Testing seven moments of four fermion modes

The c are fermion operators, and n = c†c. Does any state have these means?
  (a) ⟨n₁⟩ = 0.3, ⟨n₂⟩ = 0.85, ⟨n₁n₃⟩ = 0.05, ⟨n₂n₄⟩ = 0.45, ⟨c†₁c₃⟩ = −0.15, ⟨c†₂c₄⟩ = 0, ⟨c†₁c†₄c₃c₂⟩ = −0.1
  (b) ⟨n₁⟩ = 0.4, ⟨n₂⟩ = 0.3, ⟨n₁n₃⟩ = 0.05, ⟨n₂n₄⟩ = 0.05, ⟨c†₁c₃⟩ = 0.3, ⟨c†₂c₄⟩ = −0.3, ⟨c†₁c†₄c₃c₂⟩ = −0.2
  (c) ⟨n₁⟩ = 0.7, ⟨n₂⟩ = 0.3, ⟨n₁n₃⟩ = 0.45, ⟨n₂n₄⟩ = 0.2, ⟨c†₁c₃⟩ = −0.05, ⟨c†₂c₄⟩ = 0.05, ⟨c†₁c†₄c₃c₂⟩ = −0.1
  (d) ⟨n₁⟩ = 0.65, ⟨n₂⟩ = 0.7, ⟨n₁n₃⟩ = 0.15, ⟨n₂n₄⟩ = 0.25, ⟨c†₁c₃⟩ = 0, ⟨c†₂c₄⟩ = −0.45, ⟨c†₁c†₄c₃c₂⟩ = −0.4

(a) For A = x₁ + x₂·c†₃c₁ + x₃·c†₄c₂ with real x, every state has ⟨A†A⟩ = xᵀMx ≥ 0 (the G condition). Here Mᵢⱼ is the real part of ⟨Oᵢ†Oⱼ⟩, for the operators O in A. The given means are real, so the adjoint of each operator has the same mean:
  M₁₁ = 1; M₁₂ = ⟨c†₁c₃⟩; M₁₃ = ⟨c†₂c₄⟩
  M₂₂ = ⟨n₁⟩ − ⟨n₁n₃⟩; M₂₃ = −⟨c†₁c†₄c₃c₂⟩
  M₃₃ = ⟨n₂⟩ − ⟨n₂n₄⟩
With the given numbers, M = [[1, −0.15, 0], [−0.15, 0.25, 0.1], [0, 0.1, 0.4]]. No principal 2 × 2 minor is negative. Completing squares,
  20xᵀMx = (1/2)(x₂ + 4x₃)² + (1/2)(−2x₁ + 3x₂)² + 18x₁².

No square has a negative coefficient, which proves nothing by itself. But the means are those of 2|1100⟩ − |1010⟩ − |1001⟩ + 2|0110⟩ + 3|0101⟩ − |0011⟩ (created in the order of the modes), of squared norm 20.

(b) With the given numbers, M = [[1, 0.3, −0.3], [0.3, 0.35, 0.2], [−0.3, 0.2, 0.25]]. Completing squares,
  20xᵀMx = (1/5)(−6x₁ + 4x₂ + 5x₃)² + (1/95)(54x₁ + 19x₂)² − (340/19)x₁².

The squared forms are independent, so a negative coefficient makes xᵀMx negative for some x, and no state has these means. For example, A = 1 − c†₃c₁ + 2c†₄c₂ demands 1 + ⟨n₁⟩ + 4⟨n₂⟩ − 2⟨c†₁c₃⟩ + 4⟨c†₂c₄⟩ − ⟨n₁n₃⟩ − 4⟨n₂n₄⟩ + 4⟨c†₁c†₄c₃c₂⟩ ≥ 0, but 1 + 0.4 + 4·0.3 − 2·0.3 + 4·(−0.3) − 0.05 − 4·0.05 + 4·(−0.2) = −0.25.

(c) With the given numbers, M = [[1, −0.05, 0.05], [−0.05, 0.25, 0.1], [0.05, 0.1, 0.1]]. Completing squares,
  20xᵀMx = (1/2)(x₁ + 2x₂ + 2x₃)² + (1/3)(−2x₁ + 3x₂)² + (109/6)x₁².

The means pass, and are those of |1100⟩ + 3|1010⟩ + 2|1001⟩ − |0110⟩ + 2|0101⟩ − |0011⟩, of squared norm 20.

(d) With the given numbers, M = [[1, 0, −0.45], [0, 0.5, 0.4], [−0.45, 0.4, 0.45]]. Completing squares,
  20xᵀMx = (2/5)(5x₂ + 4x₃)² + (1/65)(−45x₁ + 13x₃)² − (145/13)x₁².

No state has these means: A = 1 − c†₃c₁ + 2c†₄c₂ demands 1 + ⟨n₁⟩ + 4⟨n₂⟩ − 2⟨c†₁c₃⟩ + 4⟨c†₂c₄⟩ − ⟨n₁n₃⟩ − 4⟨n₂n₄⟩ + 4⟨c†₁c†₄c₃c₂⟩ ≥ 0, but 1 + 0.65 + 4·0.7 + 4·(−0.45) − 0.15 − 4·0.25 + 4·(−0.4) = −0.1.